Sharing the kinetic energy among the terms of the potential −2/r^(3/2) − 0.25/√r + √r in four dimensions

In the continuum in four dimensions, H = −∇² + V(r) (ħ = 1, mass ½), with V(r) = −2/r^(3/2) − 0.25/√r + √r. Bound the lowest level E for ℓ = 0, ℓ = 2 and ℓ = 4 by splitting H into three one-term problems. Errors, in brackets, are relative to the kinetic energy.

Bounds are rounded outwards (lower ones down, upper ones up), and the scaled levels ε are rounded down. Errors come from the printed numbers.

Give each term a share x of T = −∇². The lowest level of a sum is at least the sum of the lowest levels, which by scaling are 16ε/x³ for −2/r^(3/2), 0.25^(4/3) ε/x^(1/3) for −0.25/√r and x^(1/5) ε for √r. Each ε is the level for coefficients of unit size. It depends on λ, where the centrifugal term is (λ² − ¼)/r². Validated node counts bound ε from below. The best shares make ⟨T⟩ equal in the pieces' own ground states. Next, λ²/r² can have its own shares y, so that a piece's kinetic part is proportional to x(−d²/dr² − 1/(4r²)) + yλ²/r², and its own λ is λ√(y/x). The best y make the pieces agree on ⟨1/r²⟩ too. Moments are uncertified, as is a piece's slack, which is its energy in the true state minus its lowest level. Errors are measured from the middle of the true level's interval.

For ℓ = 0, λ = 1, and the true level has 0.79682 < E < 0.79683, ⟨T⟩ ≈ 1.89 and ⟨1/r²⟩ ≈ 1.33. With ε = −0.0178006, −0.34284 and 2.08626, equal shares give −7.690 − 0.078 + 1.675, or E ≥ −6.10 (365%), and ⟨T⟩ ≈ 69.2, 0.0779 and 1.00. Shares 0.8186, 0.0304 and 0.151 give −0.5192 − 0.1730 + 1.4294, or E ≥ 0.737 (3.2%), with ⟨T⟩ ≈ 1.90, 1.90 and 1.89, and ⟨1/r²⟩ ≈ 1.42, 1.17 and 1.05. With both kinds of share:
term | x | y | own λ | ε | level | ⟨1/r²⟩ | share of slack
−2/r^(3/2) | 0.619 | 0.8952 | 1.2026 | −0.0076412 | −0.5155 | 1.35 | 38%
−0.25/√r | 0.051 | 0.0216 | 0.65079 | −0.402863 | −0.1711 | 1.35 | 1%
√r | 0.33 | 0.0832 | 0.50212 | 1.83457 | 1.4697 | 1.35 | 61%
This sums to E ≥ 0.783 (0.73%), so y removes 77% of the error. The radial function exp(−½r/b) has ⟨H⟩ ≈ 0.25/b² − 0.443113/b^(3/2) − 0.138473/√b + 1.93862√b. At b = 0.369 that is 1.8361 − 1.9769 − 0.2280 + 1.1776, so E ≤ 0.809 (0.64%). The radial function exp(−½(r/b)^0.89) has ⟨H⟩ ≈ 0.141626/b² − 0.292727/b^(3/2) − 0.119492/√b + 2.26387√b. At b = 0.274 that is 1.88644 − 2.04097 − 0.22828 + 1.18502, so E ≤ 0.8023 (0.29%).

For ℓ = 2, λ = 3, and the true level has 2.4688353 < E < 2.4688354, ⟨T⟩ ≈ 0.745 and ⟨1/r²⟩ ≈ 0.0672. With ε = −0.0000746152, −0.200595 and 2.81186, equal shares give −0.0322 − 0.0456 + 2.2572, or E ≥ 2.179 (39%), and ⟨T⟩ ≈ 0.290, 0.0456 and 1.35. Shares 0.263, 0.0407 and 0.6963 give −0.0656 − 0.0918 + 2.6155, or E ≥ 2.458 (1.5%), with ⟨T⟩ ≈ 0.749, 0.752 and 0.751, and ⟨1/r²⟩ ≈ 0.0746, 0.0693 and 0.0659. With both kinds of share:
term | x | y | own λ | ε | level | ⟨1/r²⟩
−2/r^(3/2) | 0.076 | 0.296 | 5.9205 | −0.00000173227 | −0.063139 | 0.0671
−0.25/√r | 0.034 | 0.0426 | 3.3580 | −0.188361 | −0.091570 | 0.0673
√r | 0.89 | 0.6614 | 2.5862 | 2.6851 | 2.623243 | 0.0673
This sums to E ≥ 2.46853 (0.041%), so y removes 97% of the error. The radial function r² exp(−½(r/b)^1.4) has ⟨H⟩ ≈ 1.2986423/b² − 0.3829852/b^(3/2) − 0.1402759/√b + 1.8262351√b. At b = 1.32 that is 0.7453181 − 0.2525347 − 0.1220945 + 2.0981844, so E ≤ 2.468874 (0.0052%).

For ℓ = 4, λ = 5, and the true level has 3.1117905 < E < 3.1117906, ⟨T⟩ ≈ 0.765 and ⟨1/r²⟩ ≈ 0.0266. With ε = −0.00000449113, −0.149577 and 3.33036, equal shares give −0.0019 − 0.0340 + 2.6734, or E ≥ 2.637 (62%), and ⟨T⟩ ≈ 0.0175, 0.0340 and 1.60. Shares 0.129, 0.0322 and 0.8388 give −0.03347 − 0.07405 + 3.21531, or E ≥ 3.1077 (0.53%), with ⟨T⟩ ≈ 0.778, 0.767 and 0.767, and ⟨1/r²⟩ ≈ 0.0291, 0.0273 and 0.0265. With both kinds of share:
term | x | y | own λ | ε | level | ⟨1/r²⟩
−2/r^(3/2) | 0.031 | 0.14 | 10.626 | −0.0000000602522 | −0.0323599 | 0.0268
−0.25/√r | 0.023 | 0.0336 | 6.0433 | −0.133513 | −0.0739380 | 0.0266
√r | 0.946 | 0.8264 | 4.6733 | 3.25396 | 3.2180326 | 0.0266
This sums to E ≥ 3.111734 (0.0074%), so y removes 99% of the error. The radial function r⁴ exp(−½(r/b)^1.5) has ⟨H⟩ ≈ 2.2191972/b² − 0.2857143/b^(3/2) − 0.1286491/√b + 1.9722403√b. At b = 1.7 that is 0.7678883 − 0.1289017 − 0.0986694 + 2.5714867, so E ≤ 3.111804 (0.0018%).